Frustration among eleven commuting Pauli strings on four qubits

Each site has a spin ½ with Pauli matrices X, Y, Z, and a string is a product of these. Using the relations among its commuting terms, find the lowest eigenvalue E₀ of
  (a) H = 3X₁Z₃ − 3Y₂X₄ + 5Y₁Y₂Y₃ − 2Z₁Y₂X₃ + 3X₁Z₂Z₄ + 2X₁X₂Y₄ − 2Y₁Y₃X₄ − 4Z₁X₃X₄ + 3X₂Z₃Y₄ − 5Y₁X₂X₃Z₄ + 3Y₁Z₂X₃Y₄
  (b) H = −3X₁X₃ + Z₂Z₄ − Y₁Z₂Y₃ − 3Z₁Z₂Z₃ − 2X₁X₂X₄ − X₁Y₂Y₄ − 3Y₁Y₃Z₄ − 2X₂X₃X₄ − 3Y₂X₃Y₄ − 2Z₁Y₂Y₃X₄ + Y₁Y₂Z₃X₄
  (c) H = −X₁Z₃ − Z₂Y₄ − Z₁Z₂X₃ − 2X₁X₂Z₄ − Z₁X₃Y₄ − Y₁Y₃Y₄ + 2X₂Z₃Z₄ − 2Y₂Z₃X₄ − 2Y₁Y₂X₃Z₄ − X₁Z₂Z₃Y₄ − Y₁X₂X₃X₄
  (d) H = −Z₁Z₃ − X₂X₄ + X₁X₂X₃ + Y₁X₂Y₃ − Z₁Z₂Z₄ + Z₁Y₂Y₄ − X₁X₃X₄ − Y₁Y₃X₄ − Z₂Z₃Z₄ + Z₁X₂Z₃X₄ − X₁Y₂Y₃Z₄

(a) Give each string the sign that H favours: g₁ = −X₁Z₃, g₂ = Y₂X₄, g₃ = −Y₁Y₂Y₃, g₄ = Z₁Y₂X₃, g₅ = −X₁Z₂Z₄, g₆ = −X₁X₂Y₄, g₇ = Y₁Y₃X₄, g₈ = Z₁X₃X₄, g₉ = −X₂Z₃Y₄, g₁₀ = Y₁X₂X₃Z₄, g₁₁ = −Y₁Z₂X₃Y₄. With the projectors uₖ = (1 − gₖ)/2,
  H = −35 + 6u₁ + 6u₂ + 10u₃ + 4u₄ + 6u₅ + 4u₆ + 4u₇ + 8u₈ + 6u₉ + 10u₁₀ + 6u₁₁.

Where a product is −1, at least one factor is −1. Among the frustrated products are
  g₁g₆g₉ = (X₂Z₃Y₄)(−X₂Z₃Y₄) = −1, so u₁ + u₆ + u₉ ≥ 1
  g₁g₇g₈ = (−Z₁X₃X₄)(Z₁X₃X₄) = −1, so u₁ + u₇ + u₈ ≥ 1
  g₂g₃g₇ = (−Y₁Y₃X₄)(Y₁Y₃X₄) = −1, so u₂ + u₃ + u₇ ≥ 1
  g₃g₉g₁₁ = (Y₁Z₂X₃Y₄)(−Y₁Z₂X₃Y₄) = −1, so u₃ + u₉ + u₁₁ ≥ 1
With weights 4, 2, 2 and 2 they add up to 6u₁ + 2u₂ + 4u₃ + 4u₆ + 4u₇ + 2u₈ + 6u₉ + 2u₁₁ ≥ 10. No coefficient exceeds H's, so E₀ ≥ −35 + 10 = −25.

The strings g₁, g₂, g₃ and g₅ are independent, so some state has g₁ = g₂ = g₃ = g₅ = 1. In it
  g₄ = g₁g₃ = 1
  g₆ = g₂g₅ = 1
  g₇ = −g₂g₃ = −1
  g₈ = g₁g₂g₃ = 1
  g₉ = −g₁g₂g₅ = −1
  g₁₀ = g₁g₃g₅ = 1
  g₁₁ = g₁g₂g₃g₅ = 1
It pays for g₇ and g₉, and has energy −35 + 4 + 6 = −25. The bounds meet, so E₀ = −25.

(b) Let g₁ = X₁X₃, g₂ = −Z₂Z₄, g₃ = Y₁Z₂Y₃, g₄ = Z₁Z₂Z₃, g₅ = X₁X₂X₄, g₆ = X₁Y₂Y₄, g₇ = Y₁Y₃Z₄, g₈ = X₂X₃X₄, g₉ = Y₂X₃Y₄, g₁₀ = Z₁Y₂Y₃X₄, g₁₁ = −Y₁Y₂Z₃X₄. Then
  H = −22 + 6u₁ + 2u₂ + 2u₃ + 6u₄ + 4u₅ + 2u₆ + 6u₇ + 4u₈ + 6u₉ + 4u₁₀ + 2u₁₁.

Among the frustrated products are
  g₁g₃g₄ = (−Z₁Z₂Z₃)(Z₁Z₂Z₃) = −1, so u₁ + u₃ + u₄ ≥ 1
  g₁g₁₀g₁₁ = (Y₁Y₂Z₃X₄)(−Y₁Y₂Z₃X₄) = −1, so u₁ + u₁₀ + u₁₁ ≥ 1
  g₆g₇g₁₀ = (−Z₁Y₂Y₃X₄)(Z₁Y₂Y₃X₄) = −1, so u₆ + u₇ + u₁₀ ≥ 1
With weights 2, 2 and 2 they add up to 4u₁ + 2u₃ + 2u₄ + 2u₆ + 2u₇ + 4u₁₀ + 2u₁₁ ≥ 6, so E₀ ≥ −22 + 6 = −16.

The strings g₁, g₂, g₃ and g₅ are independent, so some state has g₁ = g₂ = g₅ = 1, g₃ = −1. In it
  g₄ = −g₁g₃ = 1
  g₆ = g₂g₅ = 1
  g₇ = −g₂g₃ = 1
  g₈ = g₁g₅ = 1
  g₉ = g₁g₂g₅ = 1
  g₁₀ = g₃g₅ = −1
  g₁₁ = −g₁g₃g₅ = 1
It pays for g₃ and g₁₀, and has energy −22 + 2 + 4 = −16. The bounds meet, so E₀ = −16.

(c) Let g₁ = X₁Z₃, g₂ = Z₂Y₄, g₃ = Z₁Z₂X₃, g₄ = X₁X₂Z₄, g₅ = Z₁X₃Y₄, g₆ = Y₁Y₃Y₄, g₇ = −X₂Z₃Z₄, g₈ = Y₂Z₃X₄, g₉ = Y₁Y₂X₃Z₄, g₁₀ = X₁Z₂Z₃Y₄, g₁₁ = Y₁X₂X₃X₄. Then
  H = −15 + 2u₁ + 2u₂ + 2u₃ + 4u₄ + 2u₅ + 2u₆ + 4u₇ + 4u₈ + 4u₉ + 2u₁₀ + 2u₁₁.

Among the frustrated products are
  g₁g₄g₇ = (X₂Z₃Z₄)(−X₂Z₃Z₄) = −1, so u₁ + u₄ + u₇ ≥ 1
  g₄g₈g₁₀ = (−X₁Z₂Z₃Y₄)(X₁Z₂Z₃Y₄) = −1, so u₄ + u₈ + u₁₀ ≥ 1
With weights 2 and 2 they add up to 2u₁ + 4u₄ + 2u₇ + 2u₈ + 2u₁₀ ≥ 4, so E₀ ≥ −15 + 4 = −11.

The strings g₁, g₂, g₃ and g₄ are independent, so some state has g₁ = g₂ = g₃ = 1, g₄ = −1. In it
  g₅ = g₂g₃ = 1
  g₆ = g₁g₂g₃ = 1
  g₇ = −g₁g₄ = 1
  g₈ = −g₁g₂g₄ = 1
  g₉ = −g₃g₄ = 1
  g₁₀ = g₁g₂ = 1
  g₁₁ = −g₂g₃g₄ = 1
It pays for g₄, and has energy −15 + 4 = −11. The bounds meet, so E₀ = −11.

(d) Let g₁ = Z₁Z₃, g₂ = X₂X₄, g₃ = −X₁X₂X₃, g₄ = −Y₁X₂Y₃, g₅ = Z₁Z₂Z₄, g₆ = −Z₁Y₂Y₄, g₇ = X₁X₃X₄, g₈ = Y₁Y₃X₄, g₉ = Z₂Z₃Z₄, g₁₀ = −Z₁X₂Z₃X₄, g₁₁ = X₁Y₂Y₃Z₄. Then
  H = −11 + 2u₁ + 2u₂ + 2u₃ + 2u₄ + 2u₅ + 2u₆ + 2u₇ + 2u₈ + 2u₉ + 2u₁₀ + 2u₁₁.

Among the frustrated products are
  g₁g₂g₁₀ = (Z₁X₂Z₃X₄)(−Z₁X₂Z₃X₄) = −1, so u₁ + u₂ + u₁₀ ≥ 1
  g₁g₃g₄ = (Y₁X₂Y₃)(−Y₁X₂Y₃) = −1, so u₁ + u₃ + u₄ ≥ 1
  g₁g₇g₈ = (−Y₁Y₃X₄)(Y₁Y₃X₄) = −1, so u₁ + u₇ + u₈ ≥ 1
  g₂g₃g₇ = (−X₁X₃X₄)(X₁X₃X₄) = −1, so u₂ + u₃ + u₇ ≥ 1
  g₄g₅g₁₁ = (−X₁Y₂Y₃Z₄)(X₁Y₂Y₃Z₄) = −1, so u₄ + u₅ + u₁₁ ≥ 1
  g₆g₉g₁₀ = (Z₁X₂Z₃X₄)(−Z₁X₂Z₃X₄) = −1, so u₆ + u₉ + u₁₀ ≥ 1
With weights 2/3, 2/3, 2/3, 4/3, 4/3 and 4/3 they add up to 2u₁ + 2u₂ + 2u₃ + 2u₄ + (4/3)u₅ + (4/3)u₆ + 2u₇ + (2/3)u₈ + (4/3)u₉ + 2u₁₀ + (4/3)u₁₁ ≥ 6, so E₀ ≥ −11 + 6 = −5.

The strings g₁, g₂, g₃ and g₅ are independent, so some state has g₁ = g₂ = g₃ = g₅ = 1. In it
  g₄ = −g₁g₃ = −1
  g₆ = g₂g₅ = 1
  g₇ = −g₂g₃ = −1
  g₈ = g₁g₂g₃ = 1
  g₉ = g₁g₅ = 1
  g₁₀ = −g₁g₂ = −1
  g₁₁ = g₁g₃g₅ = 1
It pays for g₄, g₇ and g₁₀, and has energy −11 + 2 + 2 + 2 = −5. The bounds meet, so E₀ = −5.